Using the spin of an open shell in a 2-RDM bound: 6 electrons in 6 orbitals of MgC at 2.00 Å

MgC, with its nuclei 2.00 Å apart along z. We keep 6 electrons in 6 localized ROHF/cc-pVDZ orbitals of the triplet, and freeze the other 12. Filled in the mean field: 1 = σ(Mg–C), 2 = σ′(Mg–C). Half filled: 3 = px(C), 4 = py(C). Empty: 5 = σ*′(Mg–C), 6 = σ*(Mg–C).

H = Σ h_pq E_pq + ½ Σ (pq|rs)(E_pq E_rs − δ_qr E_ps), where E_pq = a_p†a_q + b_p†b_q, and a and b annihilate up and down electrons. Our bounds are for this finite model, defined by these rounded integrals, with h_pq = h_qp, (pq|rs) = (qp|rs) = (rs|pq) and all others zero. Repulsion integrals under 6 were replaced by their mean field. All energies are in millihartree.
h11 = −2781, h22 = −1734, h33 = −2356, h44 = −2356, h55 = −2011, h66 = −1346, h12 = 98, h15 = 168, h16 = 255, h25 = 545, h26 = −103, h56 = −289
(11|11) = 550, (11|22) = 321, (11|33) = 517, (11|44) = 517, (11|55) = 432, (11|66) = 301, (22|22) = 286, (22|33) = 303, (22|44) = 303, (22|55) = 306, (22|66) = 253, (33|33) = 527, (33|44) = 476, (33|55) = 398, (33|66) = 285, (44|44) = 527, (44|55) = 398, (44|66) = 285, (55|55) = 389, (55|66) = 275, (66|66) = 251
(12|12) = 49, (13|13) = 104, (14|14) = 104, (15|15) = 76, (16|16) = 35, (23|23) = 15, (24|24) = 15, (25|25) = 104, (26|26) = 25, (34|34) = 26, (35|35) = 19, (36|36) = 14, (45|45) = 19, (46|46) = 14, (56|56) = 42
(11|12) = −31, (11|15) = −50, (11|16) = −81, (11|25) = −149, (11|26) = 24, (11|56) = 92, (22|15) = −7, (22|16) = −18, (22|25) = −34, (22|26) = 13, (22|56) = 17, (33|12) = −40, (33|15) = −32, (33|16) = −72, (33|25) = −136, (33|26) = 24, (33|56) = 81, (44|12) = −40, (44|15) = −32, (44|16) = −72, (44|25) = −136, (44|26) = 24, (44|56) = 81, (55|12) = −24, (55|15) = −23, (55|16) = −58, (55|25) = −98, (55|56) = 56, (66|12) = 16, (66|15) = −37, (66|16) = −24, (66|25) = −20, (66|26) = 11, (66|56) = 20
(12|15) = −47, (12|16) = 7, (12|25) = 41, (12|26) = 7, (12|56) = −7, (13|23) = −14, (13|36) = −13, (14|24) = −14, (14|46) = −13, (15|16) = 23, (15|25) = −7, (15|26) = −6, (15|56) = −22, (16|25) = 30, (16|26) = 7, (16|56) = −25, (23|35) = −12, (24|45) = −12, (25|26) = −10, (25|56) = −52, (26|56) = 11

How cheaply can we narrow the window on the energy E of the lowest triplet, and how much comes from its spin alone? The variational 2-RDM (two-electron reduced density matrix) lower bound, or bootstrap, is a semidefinite program. Its unknowns are the one- and two-body moments (expectation values), and it minimizes ⟨H⟩ under conditions that the true state meets. The moments that it finds, the minimizer, need not be those of any state. They can be taken real, and averaged over spin rotations and the changes of orbitals' signs that leave H unchanged. For an open shell, averaging over rotations makes the program smaller but the bound weaker. We start with the sum rules ⟨N⟩ = 6, ⟨E_pq N⟩ = 6⟨E_pq⟩ and ⟨S²⟩ = 2, and with ⟨O†O⟩ ≥ 0 for every O that removes two electrons (the P condition), adds two (Q) or moves one (G). Our plan from the start is to take the state with Sz = S in place of the average over rotations. In the first step we compare that with some cheap conditions, and then we set a target for the gap. At each later step we try further conditions, going on to larger ones, up to a limit, if none gains much. We shortlist them by their results, and from that list keep the cheapest that meets the target, or else the cheapest that gains at least two thirds as much as the best.

For orbital 1, say, α1 = a1†a1, β1 = b1†b1, α1′ = 1 − α1, n1 = E11, m1 = 2 − n1, q1 = n1 − 1, S1 is its spin, and z1, s1 and d1 project on zero, single and double occupation. A configuration lists the number of electrons in each orbital. The upper bound comes from a trial state, here the lowest triplet eigenvector, at −8293.966. Its main configurations, with their weights rounded down, are 221100 71.9%, 211110 11.4%, 201120 11.3%, 201111 1.4%, 211101 0.95%, 111120 0.74%. Numbers are computed in floating point unless they are called proved. Proved bounds are rounded outwards. Unproved energies and gains can be off by 1 in their last digit, as we round them so that they add up. Working uses the printed numbers, an expectation value given without working uses the unrounded moments, and a 0 may be a small number rounded.

Step 1. P, Q and G give −8305.345, which leaves a gap of 11.379. We show a few of the moments, rounded, in units of 10⁻⁴. We mostly pick ones that differ a lot from the trial state's, or that a test below depends on.
moment | meaning | trial state | minimizer
z1 | σ(Mg–C) empty | 35 | 135
m1n5 | holes in σ(Mg–C) times electrons in σ*′(Mg–C) | 383 | 663
m2n5 | holes in σ′(Mg–C) times electrons in σ*′(Mg–C) | 6214 | 6571
q3q4 | excess electrons in px(C) times excess electrons in py(C) | 0 | −72
S2·S5 | spin correlation of σ′(Mg–C) and σ*′(Mg–C) | 205 | −60
S3·S5 | spin correlation of px(C) and σ*′(Mg–C) | −92 | 172
E52² | a pair from σ′(Mg–C) to σ*′(Mg–C) | −5745 | −6439
Against the trial state, the minimizer changes the terms of H that move no electrons by +16.13. Among the others, it saves most on moving a pair from σ′(Mg–C) to σ*′(Mg–C) (−7.22), then two electrons from σ(Mg–C) and σ′(Mg–C) to σ*′(Mg–C) and σ*(Mg–C) (−4.78), then an electron from σ′(Mg–C) to σ*′(Mg–C) (−3.35).

To find the numbered tests, we scan thousands of simple inequalities at the minimizer, and pick a few that it breaks, favouring short ones with a large estimated gain.

(1) An odd number of electrons in σ(Mg–C), σ′(Mg–C) and σ*(Mg–C) leaves a net spin. With Y = m1 + m2 − 2 n5 − n6 + 1 and T = S1 + S2 + S6, Y + 2Tz is odd, so its square is at least 1, and averaging over rotations gives 3Y² + 4T² ≥ 3.
⟨Y²⟩ = ⟨1 + 3 m1 + 3 m2 − n6 + 2 z1 + 2 z2 + 8 d5 + 2 d6 + 2 m1m2 − 4 m1n5 − 2 m1n6 − 4 m2n5 − 2 m2n6 + 4 n5n6⟩ = 10000 + 3(482) + 3(3696) − 541 + 2(135) + 2(1643) + 8(1445) + 2(77) + 2(411) − 4(663) − 2(434) − 4(6571) − 2(742) + 4(464) = 8653
⟨T²⟩ = ⟨¾ s1 + ¾ s2 + ¾ s6 + 2 S1·S2 + 2 S1·S6 + 2 S2·S6⟩ = ¾(212) + ¾(409) + ¾(387) + 2(−45) + 2(−78) + 2(−46) = 418
⟨3Y² + 4T² − 3⟩ = 3(8653) + 4(418) − 30000 = −2369, which is impossible. The trial state gives 823.

(2) X = −q3 − q4, or 2 less the electrons in px(C) and py(C), takes integer values, so X² ≥ X.
⟨X⟩ = ⟨−q3 − q4⟩ = −(−108) − (−108) = 216
⟨X²⟩ = ⟨2 − s3 − s4 + 2 q3q4⟩ = 20000 − 9878 − 9878 + 2(−72) = 100
⟨½X(X − 1)⟩ = ½(100) − ½(216) = −58, which is impossible. The trial state gives 0.

(3) The spin of px(C) can couple to σ(Mg–C) only while that holds one electron, and S1·S3 is −¾ in a singlet and ¼ in a triplet. So S1·S3 ≤ ¼ s1.
⟨¼ s1 − S1·S3⟩ = ¼(212) − 92 = −39, which is impossible. The trial state gives 6.1.

Erdahl's T1 condition is ⟨O†O + OO†⟩ ≥ 0 for any sum O of products of three annihilators. The three-body terms cancel. T2 is like T1, but for products of a creator followed by two annihilators. Braces limit O to some orbitals. Three sets in braces give the orbitals for each of O's three factors. Doublet or quartet limits O to that spin. We can ask that a few orbitals have a positive reduced density matrix, with only the electron numbers and spins that the other orbitals can complete. Its higher moments are new unknowns, shared with any other condition on those orbitals. Three-positivity is ⟨O†O⟩ ≥ 0 for every O with terms of degree one and three, with the three-body moments as new unknowns.
A condition's cost is its number of Lagrange multipliers: one for an equation or inequality, and r(r + 1)/2 for each spin block with r rows, which makes 2034 for P, Q and G. Its least eigenvalue is that of its matrix at the current minimizer, in the moments' units, with a row for each distinct product of operators. Its gain is the rise in the bound when we add it and solve again. A density matrix has a row for each allowed state. Higher moments are chosen to make the least eigenvalue as large as possible, even where kept conditions share them.
Instead of averaging over rotations, we can take the member |ψ⟩ of the multiplet with Sz = S. Its up and down moments are then separate unknowns, the sum rules say that N↑ − 4, N↓ − 2 and S₊ = Σ a_p†b_p annihilate it, and each block has one change in Sz instead of one spin.
To search for good orbitals for a type of condition, we estimate the gains of many choices, solve with up to three of the most promising, and list the best. Other candidates may just take the orbitals of a numbered test. In all we solve with 15 conditions, and list 10.
condition | cost | least eigenvalue | gain
(3) alone | 1 | – | 0.207
(2) alone | 1 | – | 0.041
(2) for every choice of orbitals | 15 | – | 0.041
density matrix of {1,3} | 15 | −19 | 0.272
T1 on {1,2,5,6} | 220 | −151 | 2.905
quartet T2 on {1,5,6}†{1,3,5,6}{2,3,5,6} | 465 | −73 | 1.751
density matrix of {1,2,5,6} | 813 | −4.3 | 5.362
density matrix of {2,3,4,5} | 813 | −14 | 3.834
three-positivity on {2,4,5} | 1094 | −366 | 1.645
P, Q and G for Sz = S | 5772 | – | 9.053
Taking Sz = S gains most in this table, but we put a low cap on the others' cost. Adding all of T1 instead would gain 9.088 at a cost of 2695. As planned, we take Sz = S from now on, and the gap falls to 2.326. We set a target of 0.3.

Step 2. The unit is now 10⁻⁵.
moment | meaning | trial state | minimizer
n6 | electrons in σ*(Mg–C) | 3974 | 4640
q3 | excess electrons in px(C) | 0 | −160
α3 − β3 | spin density of px(C) | 93808 | 93628
α5 − β5 | spin density of σ*′(Mg–C) | 9506 | 9780
E61E52 | electrons from σ(Mg–C) to σ*(Mg–C) and from σ′(Mg–C) to σ*′(Mg–C) | −11226 | −13572

The negative eigenvalues of the whole T1 matrix, over spin orbitals, add up to −6257 in those units, with most weight on products of the orbitals 256 (13%), 126 (9%), 125 (9%) and 156 (7%). Those of T2 add up to −24331, led by 5†26 (5%), 5†16 (4%), 1†25 (4%) and 2†15 (4%).

(4) X = α3 + β3 + α4 + β4 − α1′ − 1 takes integer values, so X(X − 1) ≥ 0.
⟨½X(X − 1)⟩ = ⟨1 + 2 α1′ − α3 − β3 − α4 − β4 − α1′α3 − α1′β3 − α1′α4 − α1′β4 + α3β3 + α3α4 + β3α4 + α3β4 + β3β4 + α4β4⟩ = 100000 + 2(864) − 96734 − 3106 − 96734 − 3106 − 779 − 176 − 779 − 176 + 5 + 93468 + 3101 + 3101 + 0 + 5 = −182, which is impossible. The trial state gives 0.

T2′ extends T2 by letting each of its two squares add its own single annihilators, on any of the same orbitals, to O. Spin-resolved P, Q and G count only the part of O|ψ⟩ whose spin equals its Sz = M ≥ 0. With O′ = [S₊, O] and O″ = [S₊, O′], its squared norm is ⟨O†O⟩ − ⟨O′†O′⟩/(2M + 2) + ⟨O″†O″⟩/(2(2M + 2)(2M + 3)).
We solve with 11 conditions, and list 8.
condition | cost | least eigenvalue | gain
(4) alone | 1 | – | 0.042
T2 on {4,6} | 116 | −21 | 0.000
density matrices of {1,2,5}, {1,5,6} and {2,5,6} | 615 | – | 1.367
T1 on {1,2,5,6} | 620 | −445 | 1.613
spin-resolved Q | 906 | −273 | 0.275
spin-resolved P | 906 | −375 | 0.204
T2′ on {1,5}†{2,5,6}{2,5,6} | 1098 | −212 | 0.113
spin-resolved G | 3960 | −752 | 0.692
We keep the density matrices of {1,2,5}, {1,5,6} and {2,5,6}, and the gap falls to 0.959.

Step 3. The unit is now 10⁻⁴.
moment | meaning | trial state | minimizer
m1 | holes in σ(Mg–C) | 317 | 342
q3q4 | excess electrons in px(C) times excess electrons in py(C) | 0 | 5
α1 − β1 | spin density of σ(Mg–C) | 177 | 186
α3 − β3 | spin density of px(C) | 9381 | 9375
E21q3 | an electron from σ(Mg–C) to σ′(Mg–C), times excess electrons in px(C) | 0 | 10

The negative eigenvalues of T1 add up to −229, led by 126 (10%), 156 (10%), 256 (7%) and 135 (4%). Those of T2 add up to −753, led by 5†16 (5%), 1†16 (4%), 2†16 (4%) and 1†15 (4%).

(5) This tests the amplitude for moving an electron from σ(Mg–C) to σ′(Mg–C) with the T1 operators u = b1a3b3, v = b1a4b4, w = b2a3b3 and x = b2a4b4, writing (u,v) for ⟨u†v + vu†⟩.
(u,u) = ⟨β1α3β3 + β1′α3′β3′⟩ = ⟨β1′ − β1′α3 − β1′β3 + α3β3⟩ = 264 − 243 − 21 + 0 = 0
(v,v) = ⟨β1α4β4 + β1′α4′β4′⟩ = ⟨β1′ − β1′α4 − β1′β4 + α4β4⟩ = 264 − 243 − 21 + 0 = 0
(w,w) = ⟨β2α3β3 + β2′α3′β3′⟩ = ⟨β2′ − β2′α3 − β2′β3 + α3β3⟩ = 2109 − 1806 − 305 + 0 = −2, which is already impossible
(x,x) = ⟨β2α4β4 + β2′α4′β4′⟩ = ⟨β2′ − β2′α4 − β2′β4 + α4β4⟩ = 2109 − 1806 − 305 + 0 = −2, which is already impossible
(u,v) = ⟨a4†b4†b3a3⟩ = 0
(u,w) = ⟨−b2†b1 + b2†b1α3 + b2†b1β3⟩ = −508 + 481 + 32 = 5
(u,x) = 0
(v,w) = 0
(v,x) = ⟨−b2†b1 + b2†b1α4 + b2†b1β4⟩ = −508 + 481 + 32 = 5
(w,x) = ⟨a4†b4†b3a3⟩ = 0
For O = u − v − w + x, (O,O) = 0 + 0 + (−2) + (−2) − 2(0) − 2(5) + 2(0) + 2(0) − 2(5) − 2(0) = −24, which is impossible. The trial state gives 0.

(6) X = α3 + β3 − β4 takes integer values, so X(X − 1) ≥ 0.
⟨½X(X − 1)⟩ = ⟨β4 + α3β3 − α3β4 − β3β4⟩ = 309 + 0 − 309 − 5 = −5, which is impossible. The trial state gives 0.

We solve with 14 conditions, and list 11.
condition | cost | least eigenvalue | gain
(6) alone | 1 | – | 0.007
(5) with any coefficients | 10 | −6.5 | 0.034
density matrix of {3,4} | 26 | – | 0.009
T2 on {3,4} | 116 | −4.9 | 0.009
T1 on {1,2}{3,4}{3,4} | 116 | −6.5 | 0.057
density matrices of {1,3,4}, {2,3,4} and {3,4,6} | 615 | – | 0.027
T1 on {1,2,5,6} | 620 | −16 | 0.562
spin-resolved P | 906 | −30 | 0.105
spin-resolved Q | 906 | −23 | 0.130
T2′ on {4}†{1,2,5,6}{1,2,5,6} | 1098 | −9.3 | 0.054
spin-resolved G | 3960 | −72 | 0.279
We keep T1 on {1,2,5,6}, and the gap falls to 0.397.

Step 4.
moment | meaning | trial state | minimizer
s3 | px(C) singly occupied | 10000 | 9990
q3q4 | excess electrons in px(C) times excess electrons in py(C) | 0 | 10
α3 − β3 | spin density of px(C) | 9381 | 9368
α4 − β4 | spin density of py(C) | 9381 | 9368
E61 | an electron from σ(Mg–C) to σ*(Mg–C) | 792 | 804
Against the trial state, the minimizer changes the terms of H that move no electrons by +0.73. Among the others, it saves most on moving an electron from σ(Mg–C) to σ*(Mg–C) (−0.39), then two electrons from σ(Mg–C) and σ′(Mg–C) to σ*′(Mg–C) and σ*(Mg–C) (−0.23), then a pair from σ(Mg–C) to σ*′(Mg–C) (−0.18).

The negative eigenvalues of T1 add up to −75, led by 136 (10%), 146 (10%), 135 (7%) and 145 (7%). Those of T2 add up to −287, led by 5†16 (4%), 1†13 (4%), 1†14 (4%) and 1†16 (4%).

(7) X = α4 + β4 − β3 takes integer values, so X(X − 1) ≥ 0.
⟨½X(X − 1)⟩ = ⟨β3 − β3α4 − β3β4 + α4β4⟩ = 313 − 313 − 6 + 2 = −4, which is impossible. The trial state gives 0.

We solve with 9 conditions, and list 7.
condition | cost | least eigenvalue | gain
(7) for every choice of orbitals | 30 | – | 0.014
T2 on {3,4} | 116 | −3.9 | 0.014
density matrices of {1,3,4}, {2,3,4} and {3,4,6} | 615 | – | 0.025
T1 on {1,2,3,4} | 620 | −1.3 | 0.004
spin-resolved P | 906 | −8.8 | 0.016
spin-resolved Q | 906 | −6.7 | 0.027
spin-resolved G | 3960 | −29 | 0.126
We keep spin-resolved G, and the gap falls to 0.271.

That meets the target. All three spin-resolved conditions, in place of our additions, would leave 1.386. Leaving out each addition in turn would lose 0.282, 0.409 and 0.126. For comparison, P, Q and G for Sz = S would leave 0.408 with all of T1 at a cost of 8610, or 0.021 with all of T2′ at a cost of 109632.

For the conditions that we kept, the Lagrange multipliers write H as a constant plus terms with nonnegative expectation values (a sum-of-squares certificate, too long to print). Rounding them and the trial state, checking in exact arithmetic and rounding the result outwards proves −8294.238 ≤ E ≤ −8293.965.
Evaluating the certificate in the trial state shows where the remaining gap is, rounded so as to add up: 0.018 in P, 0.004 in Q, 0.037 in G, 0.059 in the density matrices of {1,2,5}, {1,5,6} and {2,5,6}, 0.030 in T1 on {1,2,5,6} and 0.123 in spin-resolved G.